Bazley against Temple for masses 1.2, 1 and 20 and charges −1, −1 and 10

In the 3D continuum (ħ = 1), three particles with masses 1.2, 1 and 20 and charges −1, −1 and 10 have
H = 5p₁²/12 + p₂²/2 + p₃²/40 + 1/r₁₂ − 10/r₁₃ − 10/r₂₃.
E is the bottom of the spectrum at zero total momentum.

Final and intermediate bounds are rounded outwards (lower ones down, upper ones up), with the masses around a fixed centre rounded up. Gaps come from the printed bounds.

1. Bazley's projection. Since p₃² = (p₁ + p₂)² = p₁²/5 − p₂²/4 + (5/4)(0.8p₁ + p₂)², the kinetic energy is at least that of masses 1.19 and 1.02 around a fixed centre. Without 1/r₁₂ the ground state is exp(−11.9r₁₃ − 10.2r₂₃), at −119/2 − 51 = −221/2, and the next level is 153/4 higher. That alone gives E ≥ −110.5. The bare ground state has ⟨r₁₂⟩ = 3/23.8 + 3/20.4 − (3·11.9² + 7·11.9·10.2 + 3·10.2²)/(2·22.1³) ≤ 0.1997, so by Cauchy–Schwarz 1/r₁₂ is at least 1/0.1997 times its projector. That lifts this one state and leaves the next level where it is.
E ≥ −221/2 + min(1/0.1997, 153/4) ≥ −105.493. It also shows that H's second level is at least −72.25.

2. Unscreened exponents. For ψ = exp(−11.3r₁₃ − 9.52r₂₃),
Hψ/ψ = −31193213/300000 − 11/(600r₁₃) − 0.004/r₂₃ + 1/r₁₂ − 5.3788·cos θ, with θ the angle at 3.
1/r₁₃ has mean and standard deviation 11.3, and 1/r₂₃ has 9.52; cos θ has mean 0 and variance 1/3. These are independent. Particle 2's cloud has the potential 1/r − (9.52 + 1/r)e^(−19.04r), and ⟨1/r₁₂²⟩ = ∫k dk/((1 + k²/510.76)(1 + k²/362.5216))².
⟨1/r₁₂⟩ = 11.3·9.52·(11.3² + 3·11.3·9.52 + 9.52²)/20.82³ ≈ 6.44925
⟨1/r₁₂²⟩ = 2·107.576²·218.3204/37.0596² − 8·107.576⁴·ln(11.3/9.52)/37.0596³ ≈ 71.0889, so Var(1/r₁₂) ≈ 29.496
⟨1/(r₁₂r₁₃)⟩ = 11.3²·9.52·30.34/20.82² ≈ 85.0840, so their covariance is about 12.207
⟨1/(r₁₂r₂₃)⟩ = 9.52²·11.3·32.12/20.82² ≈ 75.8868, so their covariance is about 14.490
⟨cos θ/r₁₂⟩ = 107.576²/20.82³ ≈ 1.2823
H's mean is −31193213/300000 − (11/600)·11.3 − 0.004·9.52 + 6.44925, between −97.774 and −97.773, so E ≤ −97.773. Its variance, about ((11/600)·11.3)² + (0.004·9.52)² + 5.3788²/3 + 29.496 − (11/300)·12.207 − 0.008·14.490 − 10.7576·1.2823, is at most 24.83.
Temple's inequality, mean − variance/(second level − mean), gives E ≥ −97.774 − 24.83/(97.773 − 72.25) ≥ −98.747.

3. Screened exponents. For ψ = exp(−11r₁₃ − 9.2r₂₃),
Hψ/ψ = −293633/3000 − 17/(60r₁₃) − 0.34/r₂₃ + 1/r₁₂ − 5.06·cos θ.
1/r₁₃ has mean and standard deviation 11, and 1/r₂₃ has 9.2.
⟨1/r₁₂⟩ = 11·9.2·(11² + 3·11·9.2 + 9.2²)/20.2³ ≈ 6.25243
⟨1/r₁₂²⟩ = 2·101.2²·205.64/36.36² − 8·101.2⁴·ln(11/9.2)/36.36³ ≈ 66.8245, so Var(1/r₁₂) ≈ 27.732
⟨1/(r₁₂r₁₃)⟩ = 11²·9.2·29.4/20.2² ≈ 80.2080, so their covariance is about 11.431
⟨1/(r₁₂r₂₃)⟩ = 9.2²·11·31.2/20.2² ≈ 71.1902, so their covariance is about 13.668
⟨cos θ/r₁₂⟩ = 101.2²/20.2³ ≈ 1.2425
H's mean is −293633/3000 − (17/60)·11 − 0.34·9.2 + 6.25243, between −97.870 and −97.869, so E ≤ −97.869. Its variance, about ((17/60)·11)² + (0.34·9.2)² + 5.06²/3 + 27.732 − (17/30)·11.431 − 0.68·13.668 − 10.12·1.2425, is at most 27.42.
Temple's inequality gives E ≥ −97.870 − 27.42/(97.869 − 72.25) ≥ −98.941.

4. Retuned exponents, aimed at Temple's bound. For ψ = exp(−11.2r₁₃ − 9.4r₂₃),
Hψ/ψ = −2443/24 − 8/(75r₁₃) − 0.13/r₂₃ + 1/r₁₂ − 5.264·cos θ.
1/r₁₃ has mean and standard deviation 11.2, and 1/r₂₃ has 9.4.
⟨1/r₁₂⟩ = 11.2·9.4·(11.2² + 3·11.2·9.4 + 9.4²)/20.6³ ≈ 6.37859
⟨1/r₁₂²⟩ = 2·105.28²·213.8/37.08² − 8·105.28⁴·ln(11.2/9.4)/37.08³ ≈ 69.5443, so Var(1/r₁₂) ≈ 28.858
⟨1/(r₁₂r₁₃)⟩ = 11.2²·9.4·30/20.6² ≈ 83.3587, so their covariance is about 11.918
⟨1/(r₁₂r₂₃)⟩ = 9.4²·11.2·31.8/20.6² ≈ 74.1594, so their covariance is about 14.201
⟨cos θ/r₁₂⟩ = 105.28²/20.6³ ≈ 1.2679
H's mean is −2443/24 − (8/75)·11.2 − 0.13·9.4 + 6.37859, between −97.830 and −97.829, so E ≤ −97.829. Its variance, about ((8/75)·11.2)² + (0.13·9.4)² + 5.264²/3 + 28.858 − (16/75)·11.918 − 0.26·14.201 − 10.528·1.2679, is at most 21.44.
Temple's inequality gives E ≥ −97.830 − 21.44/(97.829 − 72.25) ≥ −98.669.

Result: −98.669 ≤ E ≤ −97.869. Relative to the trial state's total binding, 97.869, the gaps are 12.9% (no repulsion), 7.8% (Bazley), 0.90% (Temple, unscreened exponents), 1.1% (Temple, screened exponents) and 0.82% (Temple, retuned exponents). A large basis gives −97.918 (uncertified), 0.751 above the lower bound and 0.049 below the upper. By Eckart's inequality, the ground state's weight in exp(−11r₁₃ − 9.2r₂₃) is at least (97.869 − 72.25)/(98.669 − 72.25) ≥ 0.969.

Second case. Three particles with masses 1.2, 1 and 20 and charges −3/4, −1 and 10 have
H = 5p₁²/12 + p₂²/2 + p₃²/40 + 3/(4r₁₂) − 15/(2r₁₃) − 10/r₂₃.

1. Bazley's projection. Dropping p₃²/40 leaves the masses 1.2 and 1 around a fixed centre. Without 3/(4r₁₂) the ground state is exp(−9r₁₃ − 10r₂₃), at −135/4 − 50 = −335/4, and the next level is 405/16 higher. That alone gives E ≥ −83.75. The bare ground state has ⟨r₁₂⟩ = 3/18 + 3/20 − (3·9² + 7·9·10 + 3·10²)/(2·19³) ≤ 0.2312, so by Cauchy–Schwarz 3/(4r₁₂) is at least (3/4)/0.2312 times its projector.
E ≥ −335/4 + min((3/4)/0.2312, 405/16) ≥ −80.507. It also shows that H's second level is at least −58.438.

2. Unscreened exponents. For ψ = exp(−8.49r₁₃ − 9.52r₂₃),
Hψ/ψ = −79.4163375 − 0.0005/r₁₃ − 0.004/r₂₃ + 3/(4r₁₂) − 4.04124·cos θ, with θ the angle at 3.
1/r₁₃ has mean and standard deviation 8.49, and 1/r₂₃ has 9.52; cos θ has mean 0 and variance 1/3. These are independent. Particle 2's cloud has the potential 1/r − (9.52 + 1/r)e^(−19.04r), and ⟨1/r₁₂²⟩ = ∫k dk/((1 + k²/288.3204)(1 + k²/362.5216))².
⟨1/r₁₂⟩ = 8.49·9.52·(8.49² + 3·8.49·9.52 + 9.52²)/18.01³ ≈ 5.60605
⟨1/r₁₂²⟩ = 2·80.8248²·162.7105/18.5503² − 8·80.8248⁴·ln(9.52/8.49)/18.5503³ ≈ 53.6718, so Var(1/r₁₂) ≈ 22.244
⟨1/(r₁₂r₁₃)⟩ = 8.49²·9.52·27.53/18.01² ≈ 58.2413, so their covariance is about 10.646
⟨1/(r₁₂r₂₃)⟩ = 9.52²·8.49·26.5/18.01² ≈ 62.8637, so their covariance is about 9.4941
⟨cos θ/r₁₂⟩ = 80.8248²/18.01³ ≈ 1.1183
H's mean is −79.4163375 − 0.0005·8.49 − 0.004·9.52 + (3/4)·5.60605, between −75.255 and −75.254, so E ≤ −75.254. Its variance, about (0.0005·8.49)² + (0.004·9.52)² + 4.04124²/3 + (9/16)·22.244 − 0.00075·10.646 − 0.006·9.4941 − 6.06186·1.1183, is at most 11.12.
Temple's inequality, mean − variance/(second level − mean), gives E ≥ −75.255 − 11.12/(75.254 − 58.438) ≥ −75.917.

3. Screened exponents. For ψ = exp(−8.2r₁₃ − 9.3r₂₃),
Hψ/ψ = −901259/12000 − 77/(300r₁₃) − 0.235/r₂₃ + 3/(4r₁₂) − 3.813·cos θ.
1/r₁₃ has mean and standard deviation 8.2, and 1/r₂₃ has 9.3.
⟨1/r₁₂⟩ = 8.2·9.3·(8.2² + 3·8.2·9.3 + 9.3²)/17.5³ ≈ 5.44284
⟨1/r₁₂²⟩ = 2·76.26²·153.73/19.25² − 8·76.26⁴·ln(9.3/8.2)/19.25³ ≈ 50.5991, so Var(1/r₁₂) ≈ 20.975
⟨1/(r₁₂r₁₃)⟩ = 8.2²·9.3·26.8/17.5² ≈ 54.7229, so their covariance is about 10.092
⟨1/(r₁₂r₂₃)⟩ = 9.3²·8.2·25.7/17.5² ≈ 59.5164, so their covariance is about 8.8980
⟨cos θ/r₁₂⟩ = 76.26²/17.5³ ≈ 1.0851
H's mean is −901259/12000 − (77/300)·8.2 − 0.235·9.3 + (3/4)·5.44284, between −75.313 and −75.312, so E ≤ −75.312. Its variance, about ((77/300)·8.2)² + (0.235·9.3)² + 3.813²/3 + (9/16)·20.975 − 0.385·10.092 − 0.3525·8.8980 − 5.7195·1.0851, is at most 12.63.
Temple's inequality gives E ≥ −75.313 − 12.63/(75.312 − 58.438) ≥ −76.062.

4. Retuned exponents, aimed at Temple's bound. For ψ = exp(−8.4r₁₃ − 9.45r₂₃),
Hψ/ψ = −78.0478125 − 0.08/r₁₃ − 0.0775/r₂₃ + 3/(4r₁₂) − 3.969·cos θ.
1/r₁₃ has mean and standard deviation 8.4, and 1/r₂₃ has 9.45.
⟨1/r₁₂⟩ = 8.4·9.45·(8.4² + 3·8.4·9.45 + 9.45²)/17.85³ ≈ 5.554977
⟨1/r₁₂²⟩ = 2·79.38²·159.8625/18.7425² − 8·79.38⁴·ln(9.45/8.4)/18.7425³ ≈ 52.70037, so Var(1/r₁₂) ≈ 21.843
⟨1/(r₁₂r₁₃)⟩ = 8.4²·9.45·27.3/17.85² ≈ 57.13163, so their covariance is about 10.470
⟨1/(r₁₂r₂₃)⟩ = 9.45²·8.4·26.25/17.85² ≈ 61.80104, so their covariance is about 9.3065
⟨cos θ/r₁₂⟩ = 79.38²/17.85³ ≈ 1.1079
H's mean is −78.0478125 − 0.08·8.4 − 0.0775·9.45 + (3/4)·5.554977, between −75.286 and −75.285, so E ≤ −75.285. Its variance, about (0.08·8.4)² + (0.0775·9.45)² + 3.969²/3 + (9/16)·21.843 − 0.12·10.470 − 0.11625·9.3065 − 5.9535·1.1079, is at most 9.592.
Temple's inequality gives E ≥ −75.286 − 9.592/(75.285 − 58.438) ≥ −75.856.

Result: −75.856 ≤ E ≤ −75.312. Relative to the trial state's total binding, 75.312, the gaps are 11.2% (no repulsion), 6.9% (Bazley), 0.80% (Temple, unscreened exponents), 1.00% (Temple, screened exponents) and 0.72% (Temple, retuned exponents). A large basis gives −75.344 (uncertified). By Eckart's inequality, the ground state's weight in exp(−8.2r₁₃ − 9.3r₂₃) is at least (75.312 − 58.438)/(75.856 − 58.438) ≥ 0.968.